When does a Dirac level dive? Critical couplings of the softened Coulomb field (r + 0.1)/(r² + 0.1r + 0.01)

In the continuum in three dimensions (ħ = c = 1, unit mass), the radial Dirac equations are G′ + κG/r = (1 + E − V)F and F′ − κF/r = (1 − E + V)G. Here V = −ζf, with f = (r + 0.1)/(r² + 0.1r + 0.01). For κ = −1, 1 and −2, bound the ζ at which the lowest level reaches the lower continuum, E = −1. Errors are relative to that ζ.

Bounds are rounded outwards (lower ones down, upper ones up). Errors come from the printed numbers.

At E = −1, eliminating F leaves the form ∫[(G′ + κG/r)²/(ζf) + (2 − ζf)G²] dr, which is positive until the level dives. Completing the square with any y(r) gives ζ ≥ inf L, where L = (2 + y′ − 2κy/r)/((1 + y²)f). Setting the form to zero for a trial G, with averages in G², gives ζ ≤ (1 + √(1 + PK))/P, with P = ⟨f⟩ and K = ⟨(G′/G + κ/r)²/f⟩. From a simple start, and with coefficients from convex optimization, each step adds the term that does best and can be rounded and proved in interval arithmetic, with near ties going to the shorter formula. A few of the others, picked by rank, are compared with it, using unrounded and uncertified optima. The tables give L at a few radii, the lower bound's error, and the time to round and prove it. Errors are measured from the middle of a validated node count's interval.

Take κ = −1.
1. With y = 0.8, L = (2 + 1.6/r)/(1.64f) ≥ 1.42, tightest at r ≈ 0.22.
2. Adding r/(0.5 + r) removes 92% of the error. That gain would be 97% as large with ln(1 + 5r) and 61% with r/(0.01 + r²). With y = 0.13 + 1.96r/(0.5 + r), y′ + 2y/r = 0.26/r + 3.92(3 + 4r)/(1 + 2r)² and L ≥ 1.712, tightest at r ≈ 0.13.
3. Adding r/√(0.25 + r²) removes 67% of the error. That gain would be 82% as large with r/(0.04 + r²) and 46% with r e^(−20r). With y = 0.04 + 3.46r/(0.5 + r) − 0.935r/√(0.25 + r²), y′ + 2y/r = 0.08/r + 6.92(3 + 4r)/(1 + 2r)² − 1.87(3 + 8r²)/(1 + 4r²)^(3/2) and L ≥ 1.7281, tightest at r ≈ 0.15 and 1.1.
4. Adding r/√(0.01 + r²) removes 75% of the error. That gain would be 87% as large with r/(0.1 + r) and 68% with 1/(0.05 + r). The constant drops out. With y = 3r/(0.5 + r) − 0.658r/√(0.25 + r²) + 0.0722r/√(0.01 + r²), y′ + 2y/r = 6(3 + 4r)/(1 + 2r)² − 1.316(3 + 8r²)/(1 + 4r²)^(3/2) + 0.722(3 + 200r²)/(1 + 100r²)^(3/2) and L ≥ 1.7342, tightest at r ≈ 0.10, 0.30 and 0.73.
A node count gives 1.73620 < ζ < 1.73621.
step | L(0.04) | L(0.12) | L(0.27) | L(0.57) | L(1) | error | time
1 | 2.85 | 1.55 | 1.44 | 1.71 | 2.22 | 18% | 10 ms
2 | 1.981 | 1.713 | 1.729 | 1.715 | 1.748 | 1.4% | 70 ms
3 | 1.8233 | 1.7288 | 1.7300 | 1.7394 | 1.7291 | 0.47% | 0.1 s
4 | 1.7430 | 1.7345 | 1.7343 | 1.7348 | 1.7394 | 0.12% | 0.1 s
G = r e^(−4.3r) has P ≈ 3.38064 and K = ⟨4.3²/f⟩ ≈ 6.94908, so ζ ≤ 1.760 (1.4%). G = r^(3/2) e^(−6.6√r) has P ≈ 3.21544 and K = ⟨(0.5/r − 3.3/√r)²/f⟩ ≈ 6.25428, so ζ ≤ 1.7400 (0.22%).

Take κ = 1.
1. With y = −0.8, L = (2 + 1.6/r)/(1.64f) ≥ 1.42, tightest at r ≈ 0.22.
2. Adding 1/√r removes 91% of the error. That gain would be 94% as large with r/(0.1 + r). With y = 0.84 − 0.76/√r, y′ − 2y/r = −1.68/r + 1.9/r^(3/2) and L ≥ 1.965, tightest at r ≈ 0.12 and 0.48.
3. Adding r/(0.25 + r²) removes 63% of the error. That gain would be 94% as large with r e^(−2r). With y = 1.4 − 0.91/√r − 0.302r/(0.25 + r²), y′ − 2y/r = −2.8/r + 2.275/r^(3/2) + 1.208(1 + 12r²)/(1 + 4r²)² and L ≥ 1.998, tightest at r ≈ 0.094, 0.33 and 0.98.
A node count gives 2.01745 < ζ < 2.01746.
step | L(0.04) | L(0.11) | L(0.23) | L(0.49) | L(1) | error | time
1 | 2.85 | 1.59 | 1.42 | 1.63 | 2.22 | 30% | 20 ms
2 | 2.254 | 1.969 | 1.996 | 1.965 | 2.226 | 2.6% | 70 ms
3 | 2.160 | 2.002 | 2.009 | 2.016 | 1.999 | 0.96% | 0.2 s
G = r² e^(−6r) has P ≈ 2.68823 and K = ⟨(3/r − 6)²/f⟩ ≈ 7.52870, so ζ ≤ 2.087 (3.4%). G = r^(5/2) e^(−8.8√r) has P ≈ 2.49387 and K = ⟨(3.5/r − 4.4/√r)²/f⟩ ≈ 6.16192, so ζ ≤ 2.0233 (0.29%).

Take κ = −2.
1. With y = 0.9, L = (2 + 3.6/r)/(1.81f) ≥ 2.51, tightest at r ≈ 0.29.
2. Adding 1/(0.5 + r) removes 94% of the error. That gain would be 95% as large with ln(1 + 5r). With y = 1.92 − 0.872/(0.5 + r), y′ + 4y/r = 7.68/r − 3.488(2 + 3r)/(r(1 + 2r)²) and L ≥ 2.768, tightest at r ≈ 0.19 and 0.62.
3. Adding r/(1 + r²) removes 62% of the error. That gain would be 89% as large with ln(1 + 20r). With y = 2.6 − 1.255/(0.5 + r) − 0.744r/(1 + r²), y′ + 4y/r = 10.4/r − 5.02(2 + 3r)/(r(1 + 2r)²) − 0.744(5 + 3r²)/(1 + r²)² and L ≥ 2.778, tightest at r ≈ 0.14 and 0.46.
A node count gives 2.78406 < ζ < 2.78407.
step | L(0.08) | L(0.18) | L(0.33) | L(0.62) | L(1) | error | time
1 | 3.52 | 2.62 | 2.52 | 2.73 | 3.12 | 9.8% | 20 ms
2 | 2.936 | 2.769 | 2.777 | 2.769 | 2.798 | 0.58% | 90 ms
3 | 2.8310 | 2.7806 | 2.7815 | 2.7824 | 2.7921 | 0.22% | 0.3 s
G = r² e^(−6.5r) has P ≈ 2.87408 and K = ⟨6.5²/f⟩ ≈ 17.2369, so ζ ≤ 2.822 (1.4%). G = r⁴ e^(−18r^(1/3)) has P ≈ 2.63610 and K = ⟨(2/r − 6/r^(2/3))²/f⟩ ≈ 14.8857, so ζ ≤ 2.7858 (0.062%).

The local and trial bounds alone prove that κ = −1 dives before κ = 1, and prove that κ = 1 dives before κ = −2.